The Hartree–Fock weight in BeAl⁺, from energy moments

BeAl⁺ has a bond of 2.84 Å, with z pointing from Be to Al. Ĥ is the Coulomb Hamiltonian of 4 electrons in all 16 6-31G orbitals outside a frozen core of 12 electrons, where Hartree–Fock (RHF) fills 5σ² 6σ². Its rounded integrals define a finite-basis problem, not the continuum one. Energies are in mEh, with totals counted from E(RHF) = −256.232 Eh. The Fock levels are 5σ −640 (77% on Al), 6σ −485 (61% on Be), 7σ −173, 2π −173, 3π −87 (82% on Be), 8σ −25, 9σ 55, 4π 133, 10σ 141, 11σ 265, 5π 280 and 12σ 399. Percentages are uncertified weights of orbitals on atoms and, below, of vectors in excitations i → a of the RHF determinant (only the largest are listed).

ψ is the lowest of 1568 ¹A₁ states (in C₂v), with energy E₀. Bound w = |⟨Φ|ψ⟩|², for the RHF determinant Φ, from its Lanczos coefficients a_k (diagonal) and b_k, which encode its energy moments, and a sharp floor under the second level. Bounds are rounded outwards. Widths are taken from the printed bounds; other table entries, intermediate steps and diagnostics use unrounded values.

As exceptions, (V/D)², the share of the variance and the share of the slack come from the printed numbers.

The second ¹A₁ level (80% 6σ → 7σ), rounded down, is β = 93. A verified Cholesky factorization of Ĥ − β plus a rank-one term proves that only ψ lies below it (this step needs the whole matrix, and is not timed below). So w is Φ's whole weight below 93. These are the heaviest excitations in ψ, each with the norm V and mean energy D of its part of ĤΦ, and the first-order weight (V/D)² (all uncertified):
excitation | coupling V | energy D | (V/D)² | weight in ψ
6σ² → 7σ² | 56 | 267 | 0.044 | 0.028
6σ² → 3π² | 62 | 427 | 0.021 | 0.017
5σ 6σ → 2π 3π | 66 | 570 | 0.013 | 0.016
5σ² → 2π² | 63 | 555 | 0.013 | 0.011
6σ² → 2π² | 26 | 330 | 0.0062 | 0.0073

Their V² make up 35% of the variance, b₁² = 212.43². With a₁ = 0, Cantelli's inequality gives w ≥ 93²/(93² + 212.43²) ≈ 0.160. Next, a₂ = 672.32, so the Ritz values are 336.16 ∓ √(336.16² + 212.43²) = −61.50 and 733.82. As E₀ is below the first, averaging (Ĥ − 733.82)² in Φ gives w ≤ (212.43² + 733.82²)/795.32² ≈ 0.923 (Gauss). For the other side, the pivots of the Lanczos matrix minus β start from d₁ = −93, with d₂ = 672.32 − 93 + 212.43²/93 = 1064.6. Closing the chain with a* = β + b₂²/d₂ = 93 + 372.40²/1064.6 = 223.3 makes β an eigenvalue, with the levels −117.7, 93 and 920.3 (Gauss–Radau) and the lowest eigenvector (1, −0.5542, 0.6052). No spectrum with these moments has less weight below β (Chebyshev–Markov–Stieltjes), so w ≥ 1/(1 + 0.5542² + 0.6052²) ≈ 0.597.

Repeating this for 10 steps (21 ms to find a_k and b_k), the lowest levels also enclose E₀ (Lehmann, Ritz). The last column uses the uncertified w = 0.8494:
k | a_k | b_k | d_k | a* | E₀ ≥ | E₀ ≤ | w ≥ | w ≤ | width/(1 − w)
1 | 0 | 212 | −93 | −392 | −485.3 | 0 | 0.160 | 1 | 5.6
2 | 672 | 372 | 1065 | 223 | −117.8 | −61.4 | 0.597 | 0.923 | 2.2
3 | 1023 | 525 | 800 | 438 | −86.6 | −72.9 | 0.768 | 0.884 | 0.77
4 | 1356 | 682 | 918 | 599 | −80.1 | −75.8 | 0.823 | 0.869 | 0.31
5 | 1547 | 912 | 948 | 971 | −78.6 | −76.7 | 0.839 | 0.862 | 0.15
6 | 1948 | 973 | 977 | 1061 | −78.05 | −77.27 | 0.845 | 0.857 | 0.080
7 | 1857 | 860 | 796 | 1021 | −77.88 | −77.54 | 0.8477 | 0.8533 | 0.037
8 | 1728 | 793 | 706 | 984 | −77.82 | −77.68 | 0.8487 | 0.8513 | 0.017
9 | 1680 | 854 | 695 | 1143 | −77.798 | −77.743 | 0.8490 | 0.8503 | 0.0086
10 | 1832 | 808 | 689 | 1041 | −77.790 | −77.769 | 0.84923 | 0.84971 | 0.0032

At k = 3, 70% of the slack is in the lower bound, whose spectrum puts 0.16 at 93. The true second level has 0.018, and the heaviest excited levels have 0.018 at 93 (80% 6σ → 7σ), 0.0099 at 274 (17% 5σ 6σ → 2π²) and 0.017 at 335 (21% 6σ² → 3π²), uncertified. Lowering β to 8 or −44 would leave w ≥ 0.567 or 0.152. Knowing E₀ = −77.78 would give Eckart's w ≥ 93/170.78 ≈ 0.544, and Gordon's w ≤ 1/(1 + (77.78/212.43)²) ≈ 0.882, and then [0.802, 0.861] at k = 2, [0.838, 0.855] at k = 3 and [0.8465, 0.8518] at k = 4.

Varying Be–Al, with new orbitals each time:
Be–Al | b₁ | a₂ | b₂ | β | w ≥ (Cantelli) | w at k = 2 | w later | heaviest excitation
2.50 Å | 216 | 711 | 402 | 81 | 0.123 | [0.547, 0.928] | [0.8391, 0.8433] at k = 8 | 3.9% 6σ² → 7σ²
2.84 Å | 212 | 672 | 372 | 93 | 0.160 | [0.597, 0.923] | [0.8487, 0.8513] at k = 8 | 2.8% 6σ² → 7σ²
3.30 Å | 211 | 642 | 357 | 82 | 0.131 | [0.571, 0.918] | [0.8501, 0.8546] at k = 7 | 3.1% 6σ² → 3π²
3.80 Å | 211 | 625 | 353 | 69 | 0.096 | [0.527, 0.915] | [0.8480, 0.8522] at k = 7 | 4.0% 6σ² → 3π²
4.50 Å | 211 | 614 | 354 | 59 | 0.072 | [0.487, 0.912] | [0.8455, 0.8486] at k = 7 | 4.5% 6σ² → 3π²